Quantum bond vibrations in the anion of [18]annulene, C₁₈H₁₈⁻

In a Su–Schrieffer–Heeger model without Coulomb terms, 19 π electrons in all, each of spin ½, move on 18 carbon atoms, bonded along 1–2–3–4–5–6–7–8–9–10–11–12–13–14–15–16–17–18–1. The one-electron matrix h has −t on each of the 18 bonds, and each t is the coordinate of its own untruncated oscillator, with the potential (t − 1)²/κ and the quantum ω. In units of an unstrained bond's hopping, κ = 0.6 and ω = 0.2. Enclose the ground energy E, counted from the free oscillators' zero-point energy.

Bounds are rounded outwards (lower ones down, upper ones up), and both terms of a bond's energy are rounded so as to lower it. The tables' gaps come from the printed numbers.

At t = 1, det(x + h) = (x − 1)²(x + 1)²(x − 2)(x + 2)(x³ − 3x − 1)²(x³ − 3x + 1)². The occupied Hückel levels are −2.000, −1.879, −1.879, −1.532, −1.532, −1.000, −1.000, −0.347, −0.347, 0.347, the last singly, which before rounding give −22.688. A Lewis structure that doubles 1–18, 2–3, 4–5, 6–7, 8–9, 10–11, 12–13, 14–15, at t = 1.6, gives E ≤ −8·2.6 = −20.8.

At any geometry the electrons' energy is at least −tr|X| + μ, with X = h − μ, and tr|X| ≤ tr(A + XA⁻¹X)/2 for every matrix A > 0. That is quadratic in the t's, so H lies above a set of softened harmonic oscillators. For μ = 0 and a diagonal A, each atom adds −A/2. A bond gains −ct², with c the mean of 1/A on its two atoms, and its ground energy is −c/(1 − κc) + (ω/2)(√(1 − κc) − 1).
A = 2, as in McClelland's bound, gives E ≥ −18·1 − 18(0.7143 + 0.0164) = −31.1526.

From above, relaxing the bonds to t = 1 + κp, with p the bond order, moves the levels to −2.76, −2.59, −2.59, −2.11, −2.11, −1.38, −1.38, −0.53, −0.43, 0.43, at an elastic cost of 4.324. From the unrounded levels, that determinant gives E ≤ −27.002, and mixing in states with one phonon and one electron–hole pair gives E ≤ −27.121 (40 ms). The tables give upper minus lower bound relative to the upper bound's gain over Hückel, here 4.433. The choice A = |X|, with μ at the Fermi level, makes the inequality exact at one geometry, but here μ lies on the half-filled level, so |X| is singular. The first row is worked above, and the last bound is a separate certificate with a full matrix A.
A | E ≥ | gap
a number | −31.1526 | 91%
optimized (20 ms) | −27.803 | 15%

The optimized A leaves frequencies of 0.52 to 0.85 times ω. Against the determinant it loses 0.801, 31% of that in the potential's minimum and 69% in zero-point energy, while the phonon admixture gains 0.119. Uncertified:
bonds | relaxed t | mean t in the lower bound
1–2, 10–11 | 1.42 | 1.37
1–18, 9–10 | 1.35 | 1.37
2–3, 4–5, 11–12, 13–14 | 1.33 | 1.37
3–4, 12–13 | 1.43 | 1.37
5–6, 14–15 | 1.41 | 1.37
6–7, 15–16 | 1.36 | 1.37
7–8, 16–17 | 1.38 | 1.37
8–9, 17–18 | 1.39 | 1.37

one change | range of relaxed t | E ≥, optimized A | E ≤ | gap
ω = 0.03 | as above | −27.257 | −27.024 | 5.4%
ω = 0.3 | as above | −28.067 | −27.168 | 20%
ω = 0.5 | as above | −28.550 | −27.249 | 29%
ω = 1 | as above | −29.624 | −27.404 | 47%
κ = 0.1 | 1.06 to 1.07 | −23.647 | −23.432 | 29%
κ = 0.2 | 1.11 to 1.14 | −24.503 | −24.174 | 22%
κ = 0.3 | 1.17 to 1.21 | −25.340 | −24.913 | 19%
κ = 1.2 | 1.62 to 1.90 | −32.660 | −31.522 | 13%
κ = 1.5 | 1.58 to 2.26 | −35.102 | −33.724 | 12%